An infinite buckled honeycomb sheet of SnSe, with a cell of 7.7 bohr and model ions

The sheet has two axes of 7.7 bohr at 120°, and each cell holds Sn at (1/3, 2/3, 0.7) and Se at (2/3, 1/3, −0.7), given as two fractions of those axes and a height z in bohr. The atoms are clamped model ions, with Z = 4, r_c = 1.1 for Sn, and Z = 6, r_c = 0.85 for Se. They repel as point charges, and attract an electron by −Z[erf(2r/r_c + 2) + erf(2r/r_c − 2)]/2r. Electrons, N = 10 per cell, move in all of three-dimensional space with kinetic energy p²/2 and repulsion 1/r (atomic units). Bound the ground-state energy per cell, e, in the limit of large periodic supercells. Then do the same for a second geometry (checkerboard sheet), with N = 10. That sheet has two perpendicular axes of 6.8 bohr, and each cell holds Sn at (0, 0, 0) and Se at (1/2, 1/2, 0), given as two fractions of those axes and a height z in bohr.

Bounds are rounded outwards (lower ones down, upper ones up). Gaps, percentages and bounds on energy differences come from the printed numbers.

From below. Replace the repulsion by erf(r/s)/r with s = 1.6, which is smaller and has a positive Fourier transform. Its energy then lies above its tangent at any reference charge (Onsager). Neutralize each ion by Gaussian clouds ∝ exp(−r²/w²), with the charges Sn 4 (w = 2.4); Se 6 (w = 1.7). The electrons become independent, and a cloud of charge q adds q erf(r/√(w² + s²))/r to its ion's potential, which makes it short-ranged:

r | 0.5 | 1 | 2 | 3 | 4
Sn | 1.1 | −0.090 | −0.63 | −0.19 | −0.050
Se | 1.4 | −1.4 | −0.68 | −0.14 | −0.023

The constants per cell are −N/(s√π) = −3.526 for the electrons' self-energy, −9.439 for the clouds', and 0.783 from the leftover repulsions Σqq′ erfc(d/√(w² + w′² + s²))/d between sites at distance d. They come from these pairs, at unrounded d:

pair | d | number per cell | energy
Sn–Se | 4.661 | 3 | 0.757
Sn–Sn | 7.700 | 3 | 0.023
Se–Se | 7.700 | 3 | 0.002
Sn–Se | 9.001 | 3 | 0.001
others | – | – | 9×10⁻⁶

Neumann walls can only lower the levels, so cut space at a centred slab of thickness 13. Outside it the potential exceeds −0.0032, so nothing there lies below the Fermi level, −0.0720. Each screened ion's potential is negative from the walls on, so adding its mirror images lowers the potential inside and makes it periodic. Those bands are certified with 1943 cosine and plane waves, where a Schur complement for the others costs 0.0043, and on 81 k-points, where concavity in k costs 0.018. With both allowances they sum to at least −3.169, and the occupied ones, with all but the farthest waves' part of that complement, are:

band | near k = 0 | sampled range | electrons | energy
1 | −0.673 | −0.673 to −0.653 | 2 | −1.320
2 | −0.258 | −0.371 to −0.258 | 2 | −0.691
3 | −0.237 | −0.299 to −0.237 | 2 | −0.533
4 | −0.237 | −0.237 to −0.195 | 2 | −0.425
5 | −0.150 | −0.150 to −0.072 | 2 | −0.182
The energies total −3.151. Concavity, the farthest waves and rounding take off another 0.018.

From above. Take Bloch orbitals that vanish on the walls (1822 waves, periodic parts frozen around each of 25 k-points). Confining the electric field to the slab can only raise its energy (Thomson), which bounds the electrostatics by an Ewald sum over mirror images, whose cores only repel. The freezing damps exchange at separation r by no more than a factor 1 − (r/18)², and what lies beyond is negative and dropped.

trial state | kinetic | ions and Hartree ≤ | exchange ≤ | e ≤ | time
unpolarized | 4.336 | −14.164 | −2.724 | −12.55 | 17 s

The lower bound depends on the clouds as follows, each with its own s. The sums list the three constants in the order above, and gaps are relative to the trial state's exchange energy.

clouds | s | constants + bands | e ≥ | gap to −12.55, over 2.724 | time
points (w = 0) | 2.4 | −2.351 − 12.224 + 0.093 − 2.654 | −17.14 | 169% | 21 s
Sn 4 (w = 2.4); Se 6 (w = 1.7) | 1.6 | −3.526 − 9.439 + 0.783 − 3.169 | −15.36 | 103% | 20 s

At fixed clouds, s trades two losses, measured here in the best trial state: the dropped repulsion erfc(r/s)/r, mirror images included, and the energy of the density's fluctuations about its mean.

s | dropped repulsion | fluctuations | constants + bands | e ≥
0.72 | 0.235 | 5.31 | −7.836 − 10.695 + 0.467 − 0.751 | −18.82
1.1 | 0.556 | 2.81 | −5.129 − 10.212 + 0.568 − 1.407 | −16.18
1.6 | 1.18 | 1.49 | −3.526 − 9.439 + 0.783 − 3.169 | −15.36
2 | 1.82 | 0.994 | −2.821 − 8.786 + 1.032 − 5.088 | −15.67
2.4 | 2.56 | 0.703 | −2.351 − 8.151 + 1.355 − 7.201 | −16.35

The walls can also be moved in. The spreads are the electrons' uncertified rms z.

slab | potential outside ≥ | e ≥ (Neumann) | spread | e ≤ (Dirichlet) | spread
8 | −0.14 | −15.53 | some at the floor | −12.35 | 1.42
11 | −0.016 | −15.36 | 1.57 | −12.53 | 1.57
13 | −0.0032 | −15.36 | 1.54 | −12.55 | 1.61

So −15.36 ≤ e ≤ −12.55, a gap of 0.281 per electron. Per cell it is 103% of the trial exchange energy and 22% of the upper bound's size. Narrowing the slab to 8 costs 0.17 below and 0.20 above, and there the proved floor outside, which is not sharp, limits the Fermi level. At s = 1.6 the two losses make up 42.0% and 53.0% of the gap, and the band sum's allowances 0.8%, which leaves 4.2% for the rest.

The second sheet. With s = 1.6 and the clouds Sn 4 (w = 2.4); Se 6 (w = 1.7), the pair terms include 0.844 from 4 Sn–Se at 4.808, 0.049 from 2 Sn–Sn at 6.800 and 0.009 from 2 Se–Se at 6.800. In a slab of 12, the floor outside is −0.0025 and the bands fill to −0.0485:

band | parity | near k = 0 | sampled range | electrons | energy
1 | even in z | −0.694 | −0.694 to −0.648 | 2 | −1.343
2 | even in z | −0.275 | −0.419 to −0.275 | 2 | −0.742
3 | even in z | −0.258 | −0.354 to −0.225 | 2 | −0.559
4 | even in z | −0.184 | −0.265 to −0.048 | 1.9 | −0.253
5 | odd in z | −0.235 | −0.235 to −0.169 | 2 | −0.403
6 | odd in z | 0.034 | −0.048 to 0.034 | 0.1 | −0.005
The energies total −3.305. Concavity, the farthest waves and rounding take off another 0.028.

trial state | kinetic | ions and Hartree ≤ | exchange ≤ | e ≤ | time
unpolarized | 4.381 | −14.175 | −2.725 | −12.51 | 14 s

clouds | s | constants + bands | e ≥ | gap to −12.51, over 2.725 | time
points (w = 0) | 2.4 | −2.351 − 12.224 + 0.093 − 2.737 | −17.22 | 173% | 3 s
Sn 4 (w = 2.4); Se 6 (w = 1.7) | 1.6 | −3.526 − 9.439 + 0.903 − 3.333 | −15.40 | 106% | 2 s

s | dropped repulsion | fluctuations | constants + bands | e ≥
0.72 | 0.238 | 5.31 | −7.836 − 10.695 + 0.521 − 0.797 | −18.81
1.1 | 0.570 | 2.82 | −5.129 − 10.212 + 0.642 − 1.459 | −16.16
1.6 | 1.23 | 1.50 | −3.526 − 9.439 + 0.903 − 3.333 | −15.40
2 | 1.93 | 1.00 | −2.821 − 8.786 + 1.209 − 5.359 | −15.76
2.4 | 2.75 | 0.713 | −2.351 − 8.151 + 1.614 − 7.611 | −16.50

slab | potential outside ≥ | e ≥ (Neumann) | spread | e ≤ (Dirichlet) | spread
7 | −0.16 | −15.62 | some at the floor | −12.29 | 1.21
10 | −0.015 | −15.41 | 1.34 | −12.49 | 1.38
12 | −0.0025 | −15.40 | 1.33 | −12.51 | 1.42

So −15.40 ≤ e ≤ −12.51, a gap of 0.289 per electron. Per formula unit, the second energy minus the first lies between −2.85 and 2.85, though the upper bounds alone differ by 0.04.